The monomer–dimer gas on the corner-sharing octahedral lattice with two types of bond

The infinite corner-sharing octahedral lattice has sites A, B and C in each cell (r₁,r₂,r₃). With a bare letter meaning cell 0, the bonds of type 1 are the translates of A–B(−1,0,0), A–B(0,0,−1), A–C(0,−1,0), A–C(0,0,−1), B–C(1,0,0) and B–C(0,−1,0); those of type 2 are the translates of A–B, A–B(−1,0,−1), A–C, A–C(0,−1,−1), B–C and B–C(1,−1,0). Dimers cover bonds, no two sharing a site, with activity 3z on type 1 and z on type 2, where z = 1. Bound the pressure p = lim (ln Z)/N per site.

Bounds are rounded outwards (lower ones down, upper ones up), and the gaps between them come from the printed numbers.

By Heilmann–Lieb the matching polynomial's roots are real, with squares x ≤ 4×15 = 60, as a path continues along bonds of total weight at most 15. So p is the mean of g(x) = ½ ln(1 + x), whose derivatives alternate in sign. By Godsil, ⟨xᵏ⟩ counts closed walks of length 2k on the tree of self-avoiding paths, each outward step weighted by its activity over z.

From any site, the paths of 1, 2, … steps weigh 16, 216, 2816, 36424, 467088, and the closed walks of 2, 4, … steps 16, 16² + 4×3×13 + 4×15 = 472, 16³ + 2×16×216 + 4×3×13² + 4×15² + 2816 = 16752, then 651496 and 26765776.
With eight rings of 3 bonds per cell, of total weight 56, the mean first departs from that on the tree of all non-reversing paths at k = 3: 16864 − 6×56/3 = 16752.

For k = 0, 1, …, the moments mₖ = ⟨xᵏ⟩ begin 1, 16, 472, 16752, 651496, 26765776, 1140653440, 49900992640. The means of (60 − x)xᵏ begin 44, 488, 11568, 353624, 12323984, 465293120.

A Gauss, Radau or Lobatto rule replaces the spectrum by a few weighted nodes with the same moments up to order K, fixing none, one or both ends of x's range as nodes. The others are the roots of a polynomial that is orthogonal under the weight which vanishes at those ends. The rule integrates a Hermite interpolant of g, whose remainder has one sign, so rules with a node at 0 give lower bounds and the others upper bounds.
K = 1: Lobatto gives (11/15) g(0) + (4/15) g(60), so p ≥ 0.548.
   Gauss gives g(16), so p ≤ 1.417.
K = 2: Radau gives (27/59) g(0) + (32/59) g(59/2), so p ≥ 0.926.
   Radau gives (242/269) g(122/11) + (27/269) g(60) ≈ 1.1211 + 0.2063, so p ≤ 1.328.
K = 3: Lobatto gives 0.3902 g(0) + 0.5672 g(1446/61) + 0.04258 g(60) ≈ 0 + 0.9095 + 0.0875, so p ≥ 0.997.
   Gauss, from the roots of 27x² − 1150x + 5656, gives 0.6695 g(5.674) + 0.33049 g(36.918) ≈ 0.6354 + 0.6007, so p ≤ 1.237.
K = 4: Radau, from the roots of 707x² − 39328x + 419947, gives 0.2962 g(0) + 0.48523 g(14.412) + 0.21854 g(41.215) ≈ 0 + 0.6636 + 0.4090, so p ≥ 1.072.
   Radau, from the roots of 8464x² − 309821x + 1210934, gives 0.60220 g(4.4493) + 0.3788 g(32.16) + 0.01900 g(60) ≈ 0.511 + 0.663 + 0.039, so p ≤ 1.213.
K = 5: Lobatto, from the roots of 605467x² − 30052840x + 273654899, gives 0.26670 g(0) + 0.46005 g(12.01) + 0.26463 g(37.62) + 0.0086214 g(60) ≈ 0 + 0.590 + 0.483 + 0.018, so p ≥ 1.091.
   Gauss, from the roots of 124403x³ − 8525608x² + 142275563x − 336321088, gives 0.4852 g(2.821) + 0.36100 g(21.846) + 0.15376 g(43.865) ≈ 0.3252 + 0.5647 + 0.2924, so p ≤ 1.183.

Gaps are relative to the last row's midpoint, p ≈ 1.14.
K | p ≥ | p ≤ | gap/p
6 | 1.115 | 1.174 | 5.2%
7 | 1.122 | 1.162 | 3.5%
8 | 1.131 | 1.158 | 2.4%
9 | 1.134 | 1.153 | 1.7%
These rules and 9 exact moments took 2 s. The Mayer series begins 8 − 118 + 2792 − 81437 ≈ −78755, with growing terms. Over a range of z, K = 8 gives:
z | p ≥ | p ≤
1/4 | 0.6492 | 0.6514
1/2 | 0.8785 | 0.8877
1 | 1.131 | 1.158
2 | 1.399 | 1.456
4 | 1.676 | 1.774
10 | 2.049 | 2.214

The covered share of the sites is ρ = ⟨zx/(1 + zx)⟩. Its derivatives in x alternate too, and the rules without the top node are Padé approximants. These are the first few.
ρ ≤ 16z/(1 + 16z) ≤ 0.9412
ρ ≥ 32z/(2 + 59z) ≥ 0.5245
ρ ≤ (432z + 5656z²)/(27 + 1150z + 5656z²) ≤ 0.8910
ρ ≥ (11312z + 295544z²)/(707 + 39328z + 419947z²) ≥ 0.6671
K = 9 gives 0.761 ≤ ρ ≤ 0.814. The Bethe approximation, which ignores rings, gives p ≈ 1.1471, and that is not excluded by the bounds.